Confining the equilibrium size of ¹A₁g in two electrons on four charges 3/4 (square)

Two electrons move in the continuum around fixed point charges: X(1), X(2), X(3) and X(4) go round a square of side R. In atomic units Ĥ = h₁ + h₂ + 1/r₁₂ + C/R, with h = −∇²/2 − (3/4)/r_X(1) − (3/4)/r_X(2) − (3/4)/r_X(3) − (3/4)/r_X(4). Here C/R is the centres' exact repulsion, so C is 4·(9/16)/1 + 2·(9/16)/1.414 ≈ 3.05. The point group is D4h, with X(1) at (0.71, 0, 0)R, X(2) at (0, 0.71, 0)R, X(3) at (−0.71, 0, 0)R and X(4) at (0, −0.71, 0)R. E(R) is the lowest level in ¹A₁g (totally symmetric). Where is its minimum, with the shape held fixed?

Bounds are rounded outwards (lower ones down, upper ones up), C is rounded down in the bound for small R, and each chord's constant term comes from its rounded slope. Gaps and percentages come from the printed numbers, and the gaps are rounded up.

At each size, h is replaced by certified lower bounds on its levels, and 1/r₁₂ by the smaller (Q r₁₂ Q)⁻¹ on a set Q of orbital pairs. That is Bazley's lower bound on E, and it also gives a ρ below the next level. A normalized ψ of K correlated Gaussians gives the upper bound λ, with residual r = (Ĥ − λ)ψ. For a shift c that makes Ĥ + c positive, (Ĥ − E)(Ĥ − ρ)/(Ĥ + c) ≥ 0. This weighted form of Temple's inequality puts E within the gap μ(ρ + c)/(ρ − λ) of λ, for a certified μ ≥ ⟨r|(Ĥ + c)⁻¹|r⟩, rounded up far enough to cover the rounding of λ. An uncertified scan with a small basis locates the well and guides the choice of sizes. At R = 1.83, where ρ = −0.272 and c = 2.716:

K | λ | weighted gap
8 | −0.9044 | 0.00302·2.444/0.6324 ≤ 0.0117
16 | −0.90545 | 0.000460·2.444/0.63345 ≤ 0.00178
32 | −0.905620 | 4.89×10⁻⁵·2.444/0.633620 ≤ 0.000189
64 | −0.9056371 | 3.87×10⁻⁶·2.444/0.6336371 ≤ 0.0000150
128 | −0.90563840 | 3.83×10⁻⁷·2.444/0.63363840 ≤ 0.00000148

The well's lowest upper bound is U = −0.90563840, at R = 1.83. Other sizes, each with its own c, can do with fewer Gaussians where they lie well above that:

R | Bazley | ρ | K | λ | weighted gap | best lower bound L | seconds
0.8 | −0.3676 | 0.841 | 8 | −0.3284 | 0.00243·5.035/1.1694 ≤ 0.0105 | −0.3389 | 6.1
1.5 | −0.9043 | −0.104 | 16 | −0.88405 | 0.000368·2.966/0.78005 ≤ 0.00140 | −0.88545 | 7.7
1.75 | −0.9216 | −0.253 | 64 | −0.9046708 | 3.59×10⁻⁶·2.507/0.6516708 ≤ 0.0000139 | −0.9046847 | 19
1.813 | −0.9216 | −0.266 | 128 | −0.90559777 | 3.85×10⁻⁷·2.455/0.63959777 ≤ 0.00000148 | −0.90559925 | 52
1.8255 | −0.9214 | −0.270 | 128 | −0.90563568 | 4.08×10⁻⁷·2.442/0.63563568 ≤ 0.00000157 | −0.90563725 | 51
1.83 | −0.9212 | −0.272 | 128 | −0.90563840 | 3.83×10⁻⁷·2.444/0.63363840 ≤ 0.00000148 | −0.90563988 | 54
1.834 | −0.9211 | −0.273 | 128 | −0.90563605 | 3.69×10⁻⁷·2.447/0.63263605 ≤ 0.00000143 | −0.90563748 | 71
1.845 | −0.9209 | −0.277 | 128 | −0.90560684 | 4.78×10⁻⁷·2.433/0.62860684 ≤ 0.00000186 | −0.90560870 | 49
1.9 | −0.9196 | −0.295 | 64 | −0.9049918 | 3.88×10⁻⁶·2.383/0.6099918 ≤ 0.0000152 | −0.9050070 | 16
2.15 | −0.9059 | −0.348 | 32 | −0.894797 | 5.25×10⁻⁵·1.946/0.546797 ≤ 0.000187 | −0.894984 | 6.9
3.5 | −0.7889 | −0.480 | 8 | −0.7840 | 0.00322·1.5/0.3040 ≤ 0.0159 | −0.7889 | 4.3
7.5 | −0.6179 | −0.562 | 8 | −0.6154 | 0.00308·1.602/0.0534 ≤ 0.0924 | −0.6179 | 4.3
16 | −0.5822 | −0.569 | 8 | −0.58179 | 0.000378·1.811/0.01279 ≤ 0.05353 | −0.5822 | 12

Scaling lengths by R turns R²Ĥ into a kinetic energy plus R times a fixed potential, so R²E is concave and lies above its chords. Between sizes a and b, R²(E − U) is therefore at least its own chord less |U|(R − a)(b − R). Give each size with L > U the reach w = R√((L − U)/|U|), rounded down. By Cauchy–Schwarz, E stays above U between two sizes whose reaches add up to more than the step between them:

R | L − U | w | w + next w, against the step
0.8 | 0.56673840 | 0.632 | 0.855 > 0.7
1.5 | 0.02018840 | 0.223 | 0.2797 > 0.25
1.75 | 0.00095370 | 0.0567 | 0.0686 > 0.063
1.813 | 0.00003915 | 0.0119 | 0.01395 > 0.0125
1.8255 | 0.00000115 | 0.00205 | —
1.83 | −0.00000148 | no reach | —
1.834 | 0.00000092 | 0.00184 | 0.01234 > 0.011
1.845 | 0.00002970 | 0.0105 | 0.0606 > 0.055
1.9 | 0.00063140 | 0.0501 | 0.2831 > 0.25
2.15 | 0.01065440 | 0.233 | 1.483 > 1.35
3.5 | 0.11673840 | 1.25 | 5.47 > 4
7.5 | 0.28773840 | 4.22 | 13.78 > 8.5
16 | 0.32343840 | 9.56 | —

For small R, uniting the centres and dropping the electrons' repulsion (1s², charge 3) gives E ≥ −9 + 3.0454/R, which is at least 1.15 up to R = 0.3. Its reach there is 0.451, and 1.083 > 0.5 joins it to R = 0.8. For large R, the lowest level of h is above −0.4085 at R = 16 and never falls on stretching (Lieb and Simon), so from there on E ≥ −0.8170 > U. Over all R, then, E is lowest between R = 1.8255 and 1.834 (±0.23%). The chords there, rounded down to R²E ≥ 3.02900362 − 3.31251422R and 3.03583349 − 3.31624639R, keep E above −0.9056403 and −0.9056401, so that minimum is in [−0.9056403, −0.90563840]. The minimum is between 0.34313840 and 0.3431403 below separated centres with one 1s electron on a charge 3/4 and one 1s electron on another charge 3/4 (−9/32 − 9/32 = −0.5625), a depth known to ±0.00028%. Other ways of breaking up, or of changing shape, may lie lower. Bazley's bounds alone first exceed U at R = 1.5 and 3.5, going outwards.